Weighted Anderson clusters for the spin-(½, 1, ½, 1, ½) Heisenberg chain of linked pentagons

Each cell n ∈ ℤ has spins aₙ, bₙ, cₙ, dₙ and fₙ of lengths ½, 1, ½, 1 and ½ (ħ = 1), and

H = Σₙ [aₙ·bₙ + bₙ·dₙ + dₙ·fₙ + aₙ·cₙ + cₙ·fₙ + fₙ·aₙ₊₁].

Bound the ground-state energy per cell, e, by sharing each coupling among its copies in a finite cluster, equally and then optimally.

Gaps come from the printed, rounded bounds.

If the translates of K add up to H, then e is at least K's lowest level. All bounds are verified and rounded outwards. On the consecutive sites a₁, b₁, c₁, d₁, f₁, a₂ (written a₁…a₂), equal shares give

K = a₁·b₁ + b₁·d₁ + d₁·f₁ + a₁·c₁ + c₁·f₁ + f₁·a₂.

The sectors of K begin at −3.986 for total spin 0 (6 multiplets), −3.803 for 1 (13), −2.441 for 2 (11), −0.226 for 3 (5) and 2.75 for 4 (1). So e ≥ −3.986.

On a₁…b₂, equal shares give

K = (1/2) (a₁·b₁ + a₂·b₂) + b₁·d₁ + d₁·f₁ + a₁·c₁ + c₁·f₁ + f₁·a₂.

The lowest sectors of K begin at −3.791 for total spin 0 (13 multiplets), −4.058 for 1 (30), −3.177 for 2 (29) and −2.048 for 3 (17). So e ≥ −4.058.

The lowest multiplet has ⟨a₁·b₁⟩ = −0.06 and ⟨a₂·b₂⟩ = −0.72. To first order, moving part of a positive coupling to a copy with a higher mean raises the level. Optimizing and rounding gives

K = 0.8 a₁·b₁ + 0.2 a₂·b₂ + b₁·d₁ + d₁·f₁ + a₁·c₁ + c₁·f₁ + f₁·a₂.

The lowest sectors of K begin at −3.786 for total spin 0, −3.9472 for 1, −3.535 for 2 and −2.241 for 3. So e ≥ −3.948.

Matrix-product states of bond dimension χ give e ≤ −3.446 (χ = 2), −3.628 (χ = 4), −3.688 (χ = 8), −3.702 (χ = 16) and −3.705 (χ = 32 to 48). For 10 of the 24 clusters tried, picked by their results, the table has the lower bound with equal shares, that level's total spin, and the bound with optimized shares. A gap is the distance to −3.705 as a fraction of |e| ≈ 3.705.

cluster | spins | states | equal shares | total spin | gap | optimized | gap | time
a₁…a₂ | 6 | 144 | −3.986 | 0 | 7.6% | −3.986 | 7.6% | 0.02 s
f₁…a₃ | 7 | 288 | −3.825 | ½ | 3.2% | −3.825 | 3.2% | 0.02 s
a₁…c₂ | 8 | 864 | −3.929 | ½ | 6.0% | −3.827 | 3.3% | 0.06 s
c₁…f₂ | 8 | 864 | −3.929 | ½ | 6.0% | −3.827 | 3.3% | 0.05 s
d₁…a₃ | 8 | 864 | −4.077 | ½ | 10% | −3.813 | 2.9% | 0.08 s
f₁…b₃ | 8 | 864 | −4.077 | ½ | 10% | −3.813 | 2.9% | 0.08 s
b₁…d₂ | 8 | 1296 | −4.318 | 0 | 17% | −4.318 | 17% | 0.03 s
d₁…b₃ | 9 | 2592 | −4.240 | 3/2 | 14% | −3.801 | 2.6% | 0.1 s
c₁…b₃ | 10 | 5184 | −4.218 | 2 | 14% | −3.792 | 2.3% | 0.3 s
a₁…a₃ | 11 | 10368 | −3.842 | ½ | 3.7% | −3.759 | 1.5% | 0.5 s

So −3.759 ≤ e ≤ −3.705. The lower bound comes from the row a₁…a₃, by a separate certificate that is not printed. The cluster b₁…d₂, which cuts a₁·b₁, a₁·c₁ on the left and d₂·f₂, c₂·f₂ on the right, leaves an optimized gap of 0.613, which is 5.7 times the 0.108 of d₁…a₃, which cuts b₁·d₁, c₁·f₁ on the left and a₃·b₃, a₃·c₃ on the right. On d₁…b₃ optimizing gains 0.439. With the rest kept equal, reweighting aₙ·bₙ alone recovers 42% of the unrounded gain; dₙ·fₙ alone, 42%; fₙ·aₙ₊₁ alone, under 0.1% (separate gains need not add up).

On a₁…a₃, the rounded shares below, listed from left to right, prove e ≥ −3.763. This cluster's −3.759 in the table above uses the shares before rounding. At the optimum, some state of the lowest level gives all copies of a term one mean. The means are uncertified.

term | copies' means at equal shares | new shares | common mean at the optimum | trial state
aₙ·bₙ | −0.83, −0.41 | 0.24, 0.76 | −0.585 | −0.720
bₙ·dₙ | −1.46, −1.81 | 0.36, 0.64 | −1.657 | −1.537
dₙ·fₙ | −0.83, −0.45 | 0.45, 0.55 | −0.603 | −0.720
aₙ·cₙ | −0.27, −0.57 | 0.25, 0.75 | −0.301 | −0.225
cₙ·fₙ | −0.13, −0.06 | 0.42, 0.58 | −0.231 | −0.225
fₙ·aₙ₊₁ | −0.25, −0.63 | 0.81, 0.19 | −0.383 | −0.278

With coupling J on fₙ·aₙ₊₁, the cluster a₁…b₂ has these rounded best shares. The upper bounds use χ ≤ 16.

J | equal-share bound | shares of aₙ·bₙ | e ≥ | e ≤
0.25 | −3.843 | 1, 0 | −3.603 | −3.590
0.5 | −3.889 | 1, 0 | −3.684 | −3.612
1.5 | −4.309 | 0.75, 0.25 | −4.261 | −3.913
2 | −4.607 | 0.7, 0.3 | −4.589 | −4.166